Weighted cluster bounds for the extended Hubbard model on the square lattice with diagonal bonds at n = 1

Spin-½ electrons move on an infinite two-dimensional lattice. The bond vectors, in the lattice basis, are of two types:
  α (sides): (1,0), (0,1), with t = 1, V = 2
  β (diagonals): (1,1), (1,−1), with t = −0.5, V = 1
Each site has eight bonds.

  H = Σ_bonds [−t T_ij + V q_i q_j] + Σ_sites (U/2) q_i²,

with T_ij = Σ_σ (c†_iσ c_jσ + h.c.) and q_i = n_i − 1. Here U = 12. There is n = 1 electron per site, and e is the ground-state energy per site. How well do clusters of 2 to 8 sites bound e from below?

Bounds are rounded outwards (lower ones down, upper ones up), and levels are rounded down unless marked “about”. Unless stated otherwise, gaps and percentages come from the printed numbers.

Single bonds. Sharing each site's terms equally among its bonds writes H as a sum of two-site operators h.
  α, 2 per cell: h = −T_12 + 2 q_1 q_2 + 0.75(q_1² + q_2²). Its covalent and even ionic singlets form [[0, −2], [−2, −0.5]]. With N = 0 to 4 electrons the lowest levels are 3.5, −0.25, −0.25 − 0.25√65 ≥ −2.2656, −0.25 and 3.5.
  β, 2 per cell: h = 0.5 T_12 + q_1 q_2 + 0.75(q_1² + q_2²). Its covalent and even ionic singlets form [[0, 1], [1, 0.5]]. The levels are 2.5, 0.25, 0.25 − 0.25√17 ≥ −0.7808, 0.25 and 2.5.
The minima add, so e ≥ 2 × (−2.2656) + 2 × (−0.7808) = −6.0928.

Upper bounds come from trial states. Uncorrelated sites, filled at random so as to minimize just the on-site terms, have energy 0. A Hartree–Fock state in a doubled cell (local spins up to 0.46, hardly any net spin) gives e ≤ −0.3797. Separate strips holding 3/4 of the bonds, in matrix-product states of bond dimension 120, give e ≤ −0.3784. A gap is the distance from a lower bound to −0.3797, relative to the energy 0.3797 gained over the uncorrelated sites.

Anderson's clusters. Averaging a ground state over the lattice's symmetries keeps its energy and gives equivalent terms equal means. So if a cluster operator h has the same total coefficient, for each type of term, as one cell of H − μ Σ q_i, then e = ⟨h⟩, which is at least the lowest level λ of h over all sectors of particle number and Sᶻ. Each bound has its own best μ, and a cluster's means refer to a mixture of the lowest states of h with the right density. The table gives the lower bound on e when each total is shared equally, and when the shares are optimized. Sites are named by position, so 10 is the site at (1,0).
row | sites | shape | bonds | largest sector | equal weights | optimized | gap | seconds
(a) | 00 01 10 | triangle | 2α 1β | 9 | −1.9096 | −1.9096 | 403% | <0.1
(b) | 00 01 10 11 | complete graph | 4α 2β | 36 | −1.0514 | −1.0514 | 177% | <0.1
(c) | 00 01 02 10 11 | five triangles | 5α 3β | 100 | −1.0783 | −0.8486 | 123% | 0.4
(d) | 00 01 02 10 11 12 | eight triangles | 7α 4β | 400 | −0.8917 | −0.7506 | 98% | 0.5
(e) | 01 02 10 11 12 20 21 | ten triangles | 8α 6β | 1225 | −0.8780 | −0.6518 | 72% | 2
(f) | 00 01 02 10 11 12 21 | ten triangles | 8α 6β | 1225 | −0.8939 | −0.6411 | 69% | 3
(g) | 00 01 02 10 11 12 20 21 | 13 triangles | 10α 7β | 4900 | −0.8081 | −0.6016 | 58% | 18
With equal weights (c) and (f) each lose to some smaller cluster. Optimized, (d) with 6 sites beats every equal-weight row.

Number the sites as listed, from 1. Row (c) has bonds α 12 14 23 25 45, β 15 24 35. Its optimized weights, at μ = −0.57, round to
  h = −0.47 T_12 − 0.26 T_14 − 0.34 T_23 − 0.6 T_25 − 0.33 T_45 + 0.36 T_15 + 0.41 T_24 + 0.23 T_35 + 0.55 q_1² + 3.66 q_2² + 0.08 q_3² + 0.48 q_4² + 1.23 q_5² + 1.48 q_1 q_2 − 0.03 q_1 q_4 + 1.08 q_2 q_3 + 1.39 q_2 q_5 + 0.08 q_4 q_5 + 0.14 q_1 q_5 + 1.7 q_2 q_4 + 0.16 q_3 q_5 + 0.13 q_1 + 0.21 q_2 + 0.01 q_3 + 0.12 q_4 + 0.1 q_5.
With 0, 1, 2, … electrons the lowest levels are about 11.43, 2.21, −0.33, −0.845, −0.848, −0.850, −0.848, −0.851, −0.41, 2.92, 12.57. The proved minimum gives e ≥ −0.8506. A separate certificate, not shown, has less rounded coefficients, and its own minimum over all particle numbers gives −0.8486.

Row (d) has bonds α 12 14 23 25 36 45 56, β 15 24 26 35. Its optimized weights, at μ = −0.65, round to
  h = −1.12(T_12 + T_23 + T_45 + T_56)/4 − 0.24(T_14 + T_36)/2 − 0.64 T_25 + (T_15 + T_24 + T_26 + T_35)/4 + 0.96(q_1² + q_3² + q_4² + q_6²)/4 + 5.04(q_2² + q_5²)/2 + 3.24(q_1 q_2 + q_2 q_3 + q_4 q_5 + q_5 q_6)/4 − 0.23(q_1 q_4 + q_3 q_6)/2 + 0.99 q_2 q_5 + 2(q_1 q_5 + q_2 q_4 + q_2 q_6 + q_3 q_5)/4 + 0.22(q_1 + q_3 + q_4 + q_6)/4 + 0.43(q_2 + q_5)/2.
The levels are about 11.35, 4.79, 0.09, −0.60, −0.743, −0.67, −0.751, −0.725, −0.701, −0.747, 0.37, 5.56, 12.65. The proved minimum gives e ≥ −0.7507. A separate certificate with less rounded coefficients gives −0.7506.

Row (f) has bonds α 12 14 23 25 36 45 56 57, β 15 24 26 35 47 67. In its certificate, at μ = −0.49, h is the sum over rows of the coefficient times the average of the operators.
operators | equal share | mean at equal shares (uncertified) | optimized coefficient, rounded
T_ij on α bonds, total −2:
  T_12, T_23 | 1/4 | 0.78 | −0.29
  T_14, T_36 | 1/4 | 0.91 | −0.2
  T_25 | 1/8 | 0.39 | −0.53
  T_45, T_56 | 1/4 | 0.53 | −0.74
  T_57 | 1/8 | 1.08 | −0.24
T_ij on β bonds, total 1:
  T_15, T_35 | 1/3 | −0.06 | 0.47
  T_24, T_26 | 1/3 | −0.02 | 0.42
  T_47, T_67 | 1/3 | −0.07 | 0.11
q_i², total 6:
  q_1², q_3² | 2/7 | 0.15 | 0.4
  q_2² | 1/7 | 0.16 | 1.08
  q_4², q_6² | 2/7 | 0.13 | 0.83
  q_5² | 1/7 | 0.20 | 3.54
  q_7² | 1/7 | 0.11 | 0.15
q_i q_j on α bonds, total 4:
  q_1 q_2, q_2 q_3 | 1/4 | −0.06 | 0.46
  q_1 q_4, q_3 q_6 | 1/4 | −0.07 | 0.05
  q_2 q_5 | 1/8 | −0.02 | 0.85
  q_4 q_5, q_5 q_6 | 1/4 | −0.04 | 1.62
  q_5 q_7 | 1/8 | −0.09 | 1.02
q_i q_j on β bonds, total 2:
  q_1 q_5, q_3 q_5 | 1/3 | −0.01 | 2
  q_2 q_4, q_2 q_6 | 1/3 | −0.01 | 0.07
  q_4 q_7, q_6 q_7 | 1/3 | −0.01 | −0.07
q_i, total 0.49:
  q_1, q_3 | 2/7 | 0.01 | 0.11
  q_2 | 1/7 | −0.01 | 0.13
  q_4, q_6 | 2/7 | −0.01 | 0.08
  q_5 | 1/7 | 0.03 | 0.2
  q_7 | 1/7 | −0.02 | −0.03
The levels are about 11.51, 2.59, 0.11, −0.628, −0.632, −0.59, −0.621, −0.642, −0.641, −0.620, −0.639, −0.613, 0.10, 3.16, 12.49. The proved minimum gives e ≥ −0.6421. A separate certificate with less rounded coefficients gives −0.6411. Equal weights let ⟨T_57⟩ exceed ⟨T_25⟩ by 0.69, and the optimum brings both to about 0.58.

Reweighting (f) gains 0.2528, or 49% of its gap at equal weights. By the unrounded bounds of separate runs, reweighting only T_ij gives 14% of that gain, only q_i² gives 10%, only q_i q_j gives 8% and only q_i gives 1%. Reweighting all but T_ij gives 60%, all but q_i² gives 17%, all but q_i q_j gives 86% and all but q_i gives 99%.

The gap 0.2614 of (f) splits among the terms of H by the difference of their uncertified means:
term | coefficient per site | mean in the bound | in the best trial state | part of the gap
T_ij on α bonds | −2 | 0.5783 | 0.3613 | 0.4340
T_ij on β bonds | 1 | −0.1223 | 0.0000 | 0.1223
q_i² | 6 | 0.1317 | 0.0682 | −0.3810
q_i q_j on α bonds | 4 | −0.0327 | −0.0163 | 0.0656
q_i q_j on β bonds | 2 | −0.0108 | −0.0005 | 0.0206
These approximate parts add up to 0.2615.

Result: −0.6016 ≤ e ≤ −0.3797, a gap of 58%. The lower bound comes from row (g), by a separate certificate that is not shown.